Proving the ground-state spin of the complete graph on 6 sites as a site energy varies

The six sites have one orbital each, and the 15 bonds are 1–2–3–4–5–6, 1–3, 1–4, 1–5, 1–6, 2–4, 2–5, 2–6, 3–5, 3–6 and 4–6. The Hamiltonian is H = −t Σ hᵢⱼ + U Σ nᵢ↑nᵢ↓, where hᵢⱼ = Σσ (c†ᵢσ cⱼσ + h.c.) hops along a bond. Here t = 1 and U = 4, so energies are in units of t.

Let H(λ) be this Hamiltonian with the energy of site 1 raised by λ. E(S) is the finite model's lowest energy with eight electrons and total spin S. Which spin is lowest at each point of 2 ≤ λ ≤ 5?

Lower bounds are rounded down, intervals where the spin is proved are rounded inwards, and those that contain a crossing outwards. Percentages come from the printed intervals.

Values on a grid prove nothing in between, but each E is a minimum of functions linear in λ, and so is concave. It therefore lies above the chord through any two lower bounds, between their points, and below the straight line ⟨H(λ)⟩ of any one trial state, whose slope is that state's occupation of the shifted sites. The lower bounds below come from verified Cholesky factorizations (the numbers of multiplets are 105 for S = 0 and 15 for S = 2; 0.2 s in all), and the lines from the lowest state at each point, rounded upwards.

λ | E(0) ≥ | line above E(0) | E(2) ≥ | line above E(2) | other spins ≥
2 | 6.3631 | 4.1636 + 1.0998λ | 6.2583 | 4.0602 + 1.0992λ | 6.2851
3 | 7.4462 | 4.2371 + 1.0698λ | 7.3466 | 4.1108 + 1.0787λ | 7.3739
3.5 | 7.9318 | 6.5878 + 0.3841λ | 7.8839 | 4.1371 + 1.0706λ | 7.9105
3.57 | 7.9584 | 6.6183 + 0.3755λ | 7.9588 | 4.1407 + 1.0696λ | 7.9570
3.58 | 7.9622 | 6.6226 + 0.3743λ | 7.9695 | 4.1413 + 1.0694λ | 7.9612
3.6 | 7.9696 | 6.6312 + 0.3719λ | 7.9909 | 4.1423 + 1.0691λ | 7.9696
3.7 | 8.0062 | 6.6742 + 0.3601λ | 8.0977 | 4.1476 + 1.0677λ | 8.0103
4 | 8.1092 | 6.7997 + 0.3275λ | 8.4174 | 4.1632 + 1.0636λ | 8.1217
4.5 | 8.2609 | 6.9965 + 0.2811λ | 8.9476 | 4.1889 + 1.0576λ | 8.2790
5 | 8.3916 | 7.1768 + 0.243λ | 9.4750 | 4.2139 + 1.0523λ | 8.4102

The lines above E(2) from λ = 2 and 3 meet at λ ≈ 2.46829, at a height of 6.7733. The nearest rival chord, under the other spins, is at 6.7950 there and clears both ends too, so S = 2 on that whole interval. Between λ = 3.5 and 3.57, the chord under the other spins minus the line 4.1371 + 1.0706λ above E(2) goes from 0.0263 to −0.002142, which gives S = 2 from 3.5 up to 3.564. Between λ = 4 and 3.7, the chord under the other spins minus the line 6.7997 + 0.3275λ above E(0) goes from 0.0120 to −0.00115, which gives S = 0 from 4 down to 3.727. The points were chosen one at a time, each near the middle of a stretch that was still open, skipping any where the two lowest E(S) nearly tie numerically at both ends. Using every interval's chords and the lines from its two ends, they decide this much:

point added | proved | share of the range left open
2 and 5 | S = 2 on (2, 2.06); S = 0 on (4.97, 5) | 97%
4 | S = 2 on (2, 2.14); S = 0 on (3.98, 4.3) and (4.6, 5) | 71%
3 | S = 2 on (2, 3.08); S = 0 on (3.98, 4.3) and (4.6, 5) | 40%
3.5 | S = 2 on (2, 3.54); S = 0 on (3.88, 4.3) and (4.6, 5) | 21%
3.7 | S = 2 on (2, 3.54); S = 0 on (3.68, 4.3) and (4.6, 5) | 15%
4.5 | S = 2 on (2, 3.54); S = 0 on (3.68, 5) | 4.7%
3.6 | S = 2 on (2, 3.555); S = 0 on (3.613, 5) | 1.9%
3.58 | S = 2 on (2, 3.56); S = 0 on (3.613, 5) | 1.8%
3.57 | S = 2 on (2, 3.564); S = 0 on (3.613, 5) | 1.6%

The quintet and the singlet cross somewhere in 3.564 ≤ λ ≤ 3.613. At λ = 3.58 their lines' slopes are 1.0694 and 0.3743, so raising λ favours the singlet.